Glauber dynamics of the Blume–Capel model on the sawtooth chain

Every site of the sawtooth chain (each base site has 2 base bonds and 2 slanted bonds; each tip site has 2 slanted bonds) has a spin +, 0 or −. A configuration's weight has a factor 10/9 per base bond that is ++ or −− (its inverse if +−) and 2/3 per slanted bond that is ++ or −− (its inverse if +−). At rate 1 each site is redrawn given the rest. Bound the generator's least nonzero decay rate Δ, for all large periodic systems whose length is a multiple of 6 cells.

All bounds and ranges are rounded outwards (lower limits down, upper ones up). The percentage width comes from the printed bounds.

Dobrushin's bound. A one-site difference between two coupled copies heals at rate 1. It spreads to a neighbour no faster than its influence, the total variation by which it changes that neighbour's law. So Δ ≥ 1 − Σ influence. Throughout, outside neighbours are treated as independent, even if shared or adjacent, which only adds cases. A site's law, as one neighbour (the partner) changes, with one row for each value of its odds, up to symmetry:
other neighbours | odds +:0:− without the partner | odds if the partner is +, 0, − | influence (decimals rounded up)
base site, base bond (largest only):
base 0, slanted +− | 1:1:1 | 100:90:81, 1:1:1, 81:90:100 | 19/271
base 0, slanted +0 | 4:6:9 | 400:540:729, 4:6:9, 9:15:25 | 0.0735
base +, slanted 0− | 25:15:9 | 2500:1350:729, 25:15:9, 9:6:4 | 331/4579
base +, slanted +− | 100:90:81 | 10000:8100:6561, 100:90:81, 1:1:1 | 0.0722
base +, slanted +0 | 400:540:729 | 40000:48600:59049, 400:540:729, 4:6:9 | 0.0738
base site, slanted bond (largest only):
base +−, slanted + | 4:6:9 | 16:36:81, 4:6:9, 1:1:1 | 110/399
base +0, slanted − | 25:15:9 | 100:90:81, 25:15:9, 25:10:4 | 0.2721
base +0, slanted + | 400:540:729 | 1600:3240:6561, 400:540:729, 100:90:81 | 0.2766
base ++, slanted 0 | 10000:8100:6561 | 40000:48600:59049, 10000:8100:6561, 2500:1350:729 | 0.2751
base ++, slanted + | 40000:48600:59049 | 160000:291600:531441, 40000:48600:59049, 10000:8100:6561 | 0.2746
tip site, slanted bond:
slanted 0 | 1:1:1 | 4:6:9, 1:1:1, 9:6:4 | 5/19
slanted + | 4:6:9 | 16:36:81, 4:6:9, 1:1:1 | 110/399
With the largest influences rounded up, weighting base and tip sites 7:6 multiplies each term by the neighbour's weight over the site's, and 1 − max(2·0.0738 + (12/7)·110/399, (7/3)·0.2766) gives Δ ≥ 0.3546.

Pairs. Minus the generator is a sum H of projectors hₓ = 1 − (conditional average over site x), which commute unless adjacent, so H² ≥ H + Σ{h,h′} over bonds. Also {h,h′} ≥ −c(th + h′/t) for any t > 0, with c the two sites' maximal correlation given the rest. The largest distinct values:
bond | their odds without each other | joint weights | c²
base | 100:90:81, 100:90:81 | [[10000,8100,6561], [8100,7290,6561], [6561,6561,6561]] | 0.00486
base | 100:90:81, 1:1:1 | [[10000,9000,8100], [8100,8100,8100], [6561,7290,8100]] | 0.00489
base | 100:90:81, 81:90:100 | [[10000,10000,10000], [8100,9000,10000], [6561,8100,10000]] | 0.00486
base | 1:1:1, 1:1:1 | [[100,90,81], [90,90,90], [81,90,100]] | 361/73441
slanted | 40000:48600:59049, 1:1:1 | [[160000,240000,360000], [291600,291600,291600], [531441,354294,236196]] | 0.0681
slanted | 10000:8100:6561, 1:1:1 | [[40000,60000,90000], [48600,48600,48600], [59049,39366,26244]] | 0.0679
slanted | 100:90:81, 1:1:1 | [[400,600,900], [540,540,540], [729,486,324]] | 0.0689
slanted | 1:1:1, 1:1:1 | [[4,6,9], [6,6,6], [9,6,4]] | 25/361
So c ≤ 19/271 on base bonds and 5/19 on slanted bonds. Then weighting base and tip sites 7:6 multiplies each term by the neighbour's weight over the site's, and 1 − max(2·19/271 + (12/7)·5/19, (7/3)·5/19) gives Δ ≥ 22/57.

Clusters. A semidefinite program shares the products in H² among the bonds and the connected sets of k sites, so that each set's Σb{h,h′} + Σah is ≥ 0 for every boundary. Then Δ ≥ 1 − Σa, summed over the sets that contain a site.
k | shapes | boundary cases | Δ ≥ (each a constant) | Δ ≥ (each a depends on the neighbours) | unknowns in the latter | seconds
2 | 2 | 165 | 0.398 | 0.427 | 99 | 0.3
3 | 4 | 1245 | 0.418 | 0.4368 | 444 | 44
Without the positive products of non-neighbours, k = 3 gives 0.4366.

Upper bound. Δ ≤ ⟨H²⟩/⟨H⟩ for any test function. Take Σεₓuₓ, with u = 1, 0, −1 on +, 0, − and ε changing sign across slanted bonds only. With dₓ = hₓuₓ, the ratio is 1 + 2Σ_bonds Re(ε*ε′)⟨dd′⟩/Σ_sites |ε|²⟨d²⟩. Each average lies between its extremes over all boundary conditions of a surrounding patch:
patch | ⟨d²⟩ base | ⟨d²⟩ tip | ⟨dd′⟩ base | ⟨dd′⟩ slanted | Δ ≤
7 sites (0.03 s) | 0.5847 to 0.5856 | 0.5931 to 0.5936 | −0.03645 to −0.03639 | 0.1457 to 0.146 | 0.4441
10 sites (0.05 s) | 0.5851 to 0.5853 | 0.59332 to 0.59338 | −0.03644 to −0.03642 | 0.14587 to 0.14591 | 0.4432
12 sites (0.3 s) | 0.58521 to 0.58523 | 0.593347 to 0.593356 | −0.036429 to −0.036428 | 0.145885 to 0.14589 | 0.4431
Per cell, the last is 1 + (−2·0.036428 − 4·0.145885)/(0.58523 + 0.593356). So 0.4368 ≤ Δ ≤ 0.4431, a width of 1.4% of the upper bound.